The saturation field of a Heisenberg magnet on the infinite cubic lattice with pendant sites

Site i has spin sᵢ and spin vector Sᵢ (ħ = 1), for which its name also stands. Letters name the sites of a cell, subscripts give the cell's coordinates, and H is the sum of h over all translations. When −BΣᵢ Sᵢᶻ is added, the fully polarized state is a ground state exactly when B ≥ B*. Enclose B* for
  (a) h = 2a₀₀₀·a₁₀₀ + 2a₀₀₀·a₀₁₀ + 2a₀₀₀·a₀₀₁ + 3a₀₀₀·b₀₀₀, with spin 1 on site a; 1/2 on site b
  (b) h = a₀₀₀·a₁₀₀ + a₀₀₀·a₀₁₀ + a₀₀₀·a₀₀₁ + 3a₀₀₀·b₀₀₀, with all spins 1
  (c) h = a₀₀₀·a₁₀₀ + a₀₀₀·a₀₁₀ + a₀₀₀·a₀₀₁ + a₀₀₀·b₀₀₀, with all spins 1
  (d) h = a₀₀₀·a₁₀₀ + a₀₀₀·a₀₁₀ + a₀₀₀·a₀₀₁ + a₀₀₀·b₀₀₀, with all spins 1/2

Bounds are rounded outwards (lower ones down, upper ones up). Percentages come from the rounded numbers as printed.

(a) Put nᵢ = sᵢ − Sᵢᶻ ≥ 0 and let J be the couplings. Counted from the polarized state, the energy is Σ Jnᵢnⱼ + Σ (B − Σⱼ Jsⱼ)nᵢ plus the transverse exchange. With |A|² = A†A, that exchange is the cross part of W/2, where
  W = 2|a₀₀₀⁺ + a₁₀₀⁺|² + 2|a₀₀₀⁺ + a₀₁₀⁺|² + 2|a₀₀₀⁺ + a₀₀₁⁺|² + (3/4)|a₀₀₀⁺ + 4b₀₀₀⁺|² + translates.
The rest of W is Σ κᵢSᵢ⁻Sᵢ⁺, and Sᵢ⁻Sᵢ⁺ = nᵢ(2sᵢ + 1 − nᵢ) ≤ 2sᵢnᵢ. Both W and Σ Jnᵢnⱼ are nonnegative and can be dropped. So no number of flips lowers the energy once B ≥ Σⱼ Jsⱼ + κᵢsᵢ at every site:
site | Σⱼ Jsⱼ | κᵢ | field
a | 27/2 | 2 + 2 + 2 + 2 + 2 + 2 + 3/4 = 51/4 | 105/4
b | 3 | 12 | 9
So B* ≤ 105/4.

One magnon, made by Σ uᵢSᵢ⁻, lowers the energy if B < Σ Jsᵢsⱼ(uᵢ − uⱼ)²/Σ sᵢuᵢ². With u = (7, −1), changing sign from cell to cell along x, y and z,
  B* ≥ [6·14² + (3/2)·8²]/[7² + (1/2)·1²] = 848/33 ≥ 25.6969.

Hence 25.6969 ≤ B* ≤ 26.25, a gap of 2.2% of the lower bound.

(b) Now
  W = |a₀₀₀⁺ + a₁₀₀⁺|² + |a₀₀₀⁺ + a₀₁₀⁺|² + |a₀₀₀⁺ + a₀₀₁⁺|² + (3/4)|a₀₀₀⁺ + 4b₀₀₀⁺|² + translates.
It is enough that B reach these fields:
site | Σⱼ Jsⱼ | κᵢ | field
a | 9 | 1 + 1 + 1 + 1 + 1 + 1 + 3/4 = 27/4 | 63/4
b | 3 | 12 | 15
So B* ≤ 63/4.

With u = (4, −1), changing sign from cell to cell along x, y and z,
  B* ≥ [3·8² + 3·5²]/[4² + 1²] = 267/17 ≥ 15.7058.

Hence 15.7058 ≤ B* ≤ 15.75, a gap of 0.28% of the lower bound.

(c) Now
  W = |a₀₀₀⁺ + a₁₀₀⁺|² + |a₀₀₀⁺ + a₀₁₀⁺|² + |a₀₀₀⁺ + a₀₀₁⁺|² + (1/4)|a₀₀₀⁺ + 4b₀₀₀⁺|² + translates.
It is enough that B reach these fields:
site | Σⱼ Jsⱼ | κᵢ | field
a | 7 | 1 + 1 + 1 + 1 + 1 + 1 + 1/4 = 25/4 | 53/4
b | 1 | 4 | 5
So B* ≤ 53/4.

With u = (8, −1), changing sign from cell to cell along x, y and z,
  B* ≥ [3·16² + 9²]/[8² + 1²] = 849/65 ≥ 13.0615.

Hence 13.0615 ≤ B* ≤ 13.25, a gap of 1.4% of the lower bound.

(d) Now
  W = |a₀₀₀⁺ + a₁₀₀⁺|² + |a₀₀₀⁺ + a₀₁₀⁺|² + |a₀₀₀⁺ + a₀₀₁⁺|² + (1/4)|a₀₀₀⁺ + 4b₀₀₀⁺|² + translates.
It is enough that B reach these fields:
site | Σⱼ Jsⱼ | κᵢ | field
a | 7/2 | 1 + 1 + 1 + 1 + 1 + 1 + 1/4 = 25/4 | 53/8
b | 1/2 | 4 | 5/2
So B* ≤ 53/8.

With u = (8, −1), changing sign from cell to cell along x, y and z,
  B* ≥ [(3/4)·16² + (1/4)·9²]/[(1/2)·8² + (1/2)·1²] = 849/130 ≥ 6.5307.

Hence 6.5307 ≤ B* ≤ 6.625, a gap of 1.4% of the lower bound.